Rabi model with a Kerr term: bounds on ⟨a†²a²⟩

A doublet (σz = ±1, σ₊ = σ₋† = |↑⟩⟨↓|) couples to an untruncated oscillator a. In units of a's quantum,
H = a†a + 0.25σz + 0.5a†²a² + 0.4(a + a†)(σ₊ + σ₋).
Enclose ⟨a†²a²⟩ in the lowest of the states that H connects to |0,↓⟩ (no quanta).

Bounds are rounded outwards (lower ones down, upper ones up), and pivots are rounded down. Widths come from the printed numbers.

aσ₊ annihilates |0,↓⟩, and a†σ₊ and a†σ₋ alternately generate |0,↓⟩, |1,↑⟩, |2,↓⟩, |3,↑⟩, |4,↓⟩, …. In this chain d(n) = ⟨n|H|n⟩ and β(n) = ⟨n−1|H|n⟩², counting sites from 0.
|2j,↓⟩: d(2j) = 2j − 0.25 + 0.5(2j)(2j−1) = 2j² + j − 0.25, β(2j) = 0.16(2j).
|2j+1,↑⟩: d(2j+1) = (2j+1) + 0.25 + 0.5(2j+1)(2j) = 2j² + 3j + 1.25, β(2j+1) = 0.16(2j+1).
Thus d = −0.25, 1.25, 2.75, 6.25, 9.75, 15.25, 20.75, 28.25, … and β = 0, 0.16, 0.32, 0.48, 0.64, 0.8, 0.96, 1.12, ….

The lowest state is a trial state for H + εa†²a², whose lowest level therefore obeys E(ε) ≤ E(0) + ε⟨a†²a²⟩. So E(0) is needed from above, and E(±ε) from below. The state ψ = (100, −27, 5, −1) has Σψ² = 10755 and Σdψ² = −2500 + 911.25 + 68.75 + 6.25 = −1513.75, and the links subtract 2(2700√0.16 + 135√0.32 + 5√0.48) ≥ 2319.6, so ⟨H⟩ ≤ (−1513.75 − 2319.6)/10755 ≤ −0.3564. Its own value of a†²a², (50 + 6)/10755 ≈ 0.00521, is no bound.

For ε = 0.05, d(2j) = 2.2j² + 0.9j − 0.25 and d(2j+1) = 2.2j² + 3.1j + 1.25. For any weight q > 0, a link can lower the energy by at most qψ(n)² + (β/q)ψ(n−1)², by a completed square. So H ≥ diag R, with R(n) = d(n) − q(n) − β(n+1)/q(n+1) and q(0) = 0. The weights q(2j) = 1.25(2j) and q(2j+1) = 1.25(2j+1) give
R(2j) = 2.2j² + 0.9j − 0.25 − 1.25(2j) − 0.128 = 2.2j² − 1.6j − 0.378,
R(2j+1) = 2.2j² + 3.1j + 1.25 − 1.25(2j+1) − 0.128 = 2.2j² + 0.6j − 0.128.
Beyond site 3, R(n) ≥ R(4) = 5.222 ≥ x = −0.3565, so there the pivots of H − x, eliminated inwards by p(n) = d(n) − x − β(n+1)/p(n+1), are at least q(n). From q(4) = 5, rounding down:
p(3): 6.9065 − 0.64/5 → 6.7785
p(2): 3.2065 − 0.48/6.7785 → 3.1356
p(1): 1.6065 − 0.32/3.1356 → 1.5044
p(0): 0.1065 − 0.16/1.5044 → 0.0001
All are positive, so E(0.05) ≥ −0.3565.

For ε = −0.05, d(2j) = 1.8j² + 1.1j − 0.25 and d(2j+1) = 1.8j² + 2.9j + 1.25. The same q gives R(2j) = 1.8j² − 1.4j − 0.378 and R(2j+1) = 1.8j² + 0.4j − 0.128. Beyond site 3, R(n) ≥ R(4) = 4.022 ≥ x = −0.357, and from q(4) = 5:
p(3): 6.307 − 0.64/5 → 6.179
p(2): 3.007 − 0.48/6.179 → 2.9293
p(1): 1.607 − 0.32/2.9293 → 1.4977
p(0): 0.107 − 0.16/1.4977 → 0.0001
So E(−0.05) ≥ −0.357.

Hence ⟨a†²a²⟩ ≥ (−0.3565 + 0.3564)/0.05 = −0.002 (which is trivial) and ⟨a†²a²⟩ ≤ (−0.3564 + 0.357)/0.05 = 0.012. With more digits in the energies, and ⟨a†²a²⟩ ≈ 0.00476 as the scale:
last site kept | ε | lower | upper | width/⟨a†²a²⟩
1 | ±0.1 | −0.09 | 0.09 | 38
1 | ±0.01 | −0.82 | 0.82 | 345
1 | ±0.001 | −8.2 | 8.2 | 3445
3 | ±0.1 | 0.00439 | 0.00519 | 0.17
3 | ±0.01 | 0.00439 | 0.00513 | 0.16
3 | ±0.001 | 0.0014 | 0.0081 | 1.4
5 | ±0.1 | 0.00442 | 0.00515 | 0.15
5 | ±0.01 | 0.004722 | 0.004794 | 0.015
5 | ±0.001 | 0.0047542 | 0.0047617 | 0.0016

The curvature −E″(0) ≈ 0.0071 adds about 0.0071|ε| to the width at small ε, while errors in the energies are divided by |ε|. From the row with last site 5 and ε = ±0.001, 0.0047542 ≤ ⟨a†²a²⟩ ≤ 0.0047617.